Onsager's bound for 35 line charges in an anisotropic harmonic trap

35 classical line charges (or point vortices) move in a plane: 20 of kind A (charge q = 1) and 15 of kind B (charge q = 6). A pair at distance r has the energy −qq′ ln r, and the trap gives each particle q(2x² + 3y²)/2. Enclose the lowest energy E₀.

Bounds are rounded outwards (lower ones down, upper ones up). Gaps come from the printed bounds.

Onsager's idea is to smear each charge over a disc of radius a. By Newton's theorem that can only lower the repulsions, and it adds the self-energy q²(1/8 − ½ ln a). The result is a charged fluid, whose energy is convex in its density, so it can't lie below the fluid's equilibrium.

The fluid. A uniform ellipse with charge Q = 110 and semi-axes X, Y has the inner field 2Q(x/X, y/Y)/(X + Y). To cancel the trap it needs X(X + Y) = 110 and Y(X + Y) = 220/3. So (X + Y)² = 550/3, X = 8.124 and Y = 5.416. Its energy is Q²[3/8 − ½ ln((X + Y)/2)] = 12100[3/8 − ¼ ln(275/6)] = −7033.160.

Smearing also raises a particle's trap energy by (5/8)qa². The two costs are least at a² = (2/5)q, when the disc has the fluid's density, and then total q²(3/8 − ½ ln a). The table uses the unrounded a.
kind | a | cost each | cost in all
A | 0.6325 | 0.60407 | 12.081
B | 1.5492 | 5.62078 | 84.312
Subtracting 96.393 gives E₀ ≥ −7129.56.

The best of 300 numerical descents gives −7129.56 ≤ E₀ ≤ −7128.50. Smearing adds 56.00 to each of its second moments Σqx², which the table compares with the fluid's.
axis | fluid's edge | farthest particle | fluid's moment | crystal's | smeared crystal's
x | 8.12 | 7.51 | 1815 | 1759 | 1815
y | 5.42 | 4.94 | 806.7 | 750.7 | 806.7

Overlapping discs account for 11.8% of the gap (uncertified, from unrounded values): 5 AA pairs within 1.26, the closest at 1.04 (0.7%); 33 AB pairs within 2.18, the closest at 1.86 (4.7%) and 25 BB pairs within 3.10, the closest at 2.77 (6.4%). The rest is the smeared crystal's energy above the fluid's. Relative to Σq² = 560, the gap is 0.19%. Other shapes, each at its best size, do no better:
smearing | lower bound | gap
hollow rings | −7156.6 | 5.0%
Gaussian clouds | −7140.4 | 2.1%
discs of one radius, 1.427 | −7143.6 | 2.7%